Do 5pσ and 5fσ cross in BH⁵⁺?

An electron in ℝ³ has H = −½Δ − 5/r_A − 1/r_B in atomic units, with A and B fixed R apart. In ξ = (r_A+r_B)/R and η = (r_B−r_A)/R, the level 5pσ has axial angular momentum m = 0, 3 nodes in ξ and one node in η, and 5fσ has m = 0, one node in ξ and 3 nodes in η (the names are those of the united atom). Are their energies E(R) ever equal?

Bounds are rounded outwards (lower ones down, upper ones up). The column "apart by at least" and the percentage come from the printed bounds.

5pσ starts from charge 6's 5p as −18/25 − (24/125)R². 4sσ and 5pσ never cross, so at large R they end at −25/32 (n = 4 on A) and −1/2 (n = 5 on A), 5pσ with parabolic numbers n₁ = 3, n₂ = 1. There it is about −1/2 − 1/R + 3/R².
5fσ starts from charge 6's 5f as −18/25 − 0.009143R². 2sσ, 3pσ, 4dσ and 5fσ never cross, so at large R they end at −25/8 (n = 2 on A), −25/18 (n = 3 on A), −25/32 (n = 4 on A) and −1/2 (n = 5 on A), 5fσ with parabolic numbers n₁ = 1, n₂ = 3. There it is about −1/2 − 1/R − 3/R².
These series put 5pσ lower at small R and 5fσ lower at large R.

With E = −2p²/R², 2r_Ar_B(H−E) is the sum of X = −∂(ξ²−1)∂ + p²(ξ²−1) − 6Rξ on ξ > 1 and Y = −∂(1−η²)∂ + p²(1−η²) − 4Rη on |η| < 1. 5pσ pairs X's fourth eigenvalue α with Y's second β, and 5fσ the second with the fourth. As α + β grows with p and vanishes at the level, a level is above a trial energy exactly when its α + β > 0 there. On Laguerre and Legendre series, X and Y are diagonal plus a sum of squares. Dropping the squares beyond a cut gives exact floors under α and β, and zeroing the coefficients beyond it gives ceilings.
At R = 0.7 and p = 0.423, 5pσ has α ≤ −2.60 and β ≤ 2.55, so α + β ≤ −0.05; 5fσ has α ≥ −12.05 and β ≥ 12.17, so α + β ≥ 0.12. So 5pσ < −2(0.423/0.7)² < 5fσ.
At R = 1 and p = 0.602, 5pσ has α ≥ −2.76 and β ≥ 2.83, so α + β ≥ 0.07; 5fσ has α ≤ −12.47 and β ≤ 12.36, so α + β ≤ −0.11. So 5fσ < −2(0.602/1)² < 5pσ.
Hence they cross between 0.7 and 1. At 1, cuts at N Laguerre and L Legendre terms give:
N | L | 5fσ | 5pσ | apart by at least | time
5 | 5 | [−0.742, −0.729] | [−1.056, −0.720] | overlap | 10 ms
6 | 5 | [−0.742, −0.729] | [−0.942, −0.720] | overlap | 10 ms
7 | 5 | [−0.742, −0.729] | [−0.855, −0.720] | overlap | 10 ms
8 | 5 | [−0.742, −0.729] | [−0.785, −0.720] | overlap | 10 ms
10 | 5 | [−0.742, −0.729] | [−0.721, −0.720] | 0.008 | 10 ms
10 | 7 | [−0.73010, −0.73009] | [−0.72045, −0.72044] | 0.00964 | 10 ms

Bisecting [0.7, 1], with cuts that enclose each level to 1/30 of their difference before rounding:
R | 5pσ | 5fσ | lower | N, L (each the larger of the two levels')
0.8 | [−0.7306, −0.7305] | [−0.7263, −0.7262] | 5pσ | 11, 7
0.9 | [−0.7258, −0.7256] | [−0.7281, −0.7280] | 5fσ | 10, 7
0.85 | [−0.7282, −0.7281] | [−0.7271, −0.7270] | 5pσ | 11, 7
0.88 | [−0.72667, −0.72666] | [−0.72764, −0.72762] | 5fσ | 11, 7
0.86 | [−0.72767, −0.72766] | [−0.72727, −0.72725] | 5pσ | 11, 7
0.87 | [−0.72717, −0.72716] | [−0.72745, −0.72744] | 5fσ | 11, 7
0.865 | [−0.727420, −0.727418] | [−0.727351, −0.727350] | 5pσ | 11, 8
0.868 | [−0.72727, −0.72726] | [−0.72741, −0.72740] | 5fσ | 11, 7
0.866 | [−0.72736886, −0.72736884] | [−0.72736850, −0.72736848] | 5pσ | 11, 9
A crossing lies in [0.866, 0.868], a range of 0.23%. The product RE falls as R grows, by the virial theorem, so the energy there is between 0.868×(−0.72727)/0.866 ≥ −0.7290 and 0.866×(−0.72736)/0.868 ≤ −0.7256, using long cuts for 5pσ's floor at 0.868 and its ceiling at 0.866.

There, uncertified, 5pσ has kinetic energy 0.684, ⟨ξ⟩ = 4.10 and ⟨η⟩ = −0.14 in its eigenfunctions of X and Y, and 5fσ has 0.743, 6.58 and −0.08, so the slopes differ by 0.059/0.866 ≈ 0.068. Both have m = 0, yet the non-crossing rule fails, because α is a further conserved quantity: about −2.71 for 5pσ and −12.3 for 5fσ.

Since RE falls, on a stretch [x, y] the difference 5pσ − 5fσ is at least (y × 5pσ's floor at y − x × 5fσ's ceiling at x)/y:
on [1.83, 2], (1.83×0.763 − 2×0.677)/2 ≥ 0.0211;
on [1.7, 1.83], (1.7×0.755 − 1.83×0.683)/1.83 ≥ 0.0183;
on [1.6, 1.7], (1.6×0.75 − 1.7×0.688)/1.7 ≥ 0.0178;
on [1.509, 1.6], (1.509×0.746 − 1.6×0.692)/1.6 ≥ 0.0115;
on [1.434, 1.509], (1.434×0.743 − 1.509×0.696)/1.509 ≥ 0.0100;
on [1.371, 1.434], (1.371×0.74 − 1.434×0.699)/1.434 ≥ 0.00848;
on [1.317, 1.371], (1.317×0.739 − 1.371×0.702)/1.371 ≥ 0.00789;
on [1, 1.006], (1×0.73 − 1.006×0.721)/1.006 ≥ 0.00464.
With 13 more such stretches, not shown, that excludes a crossing from 1 to 2.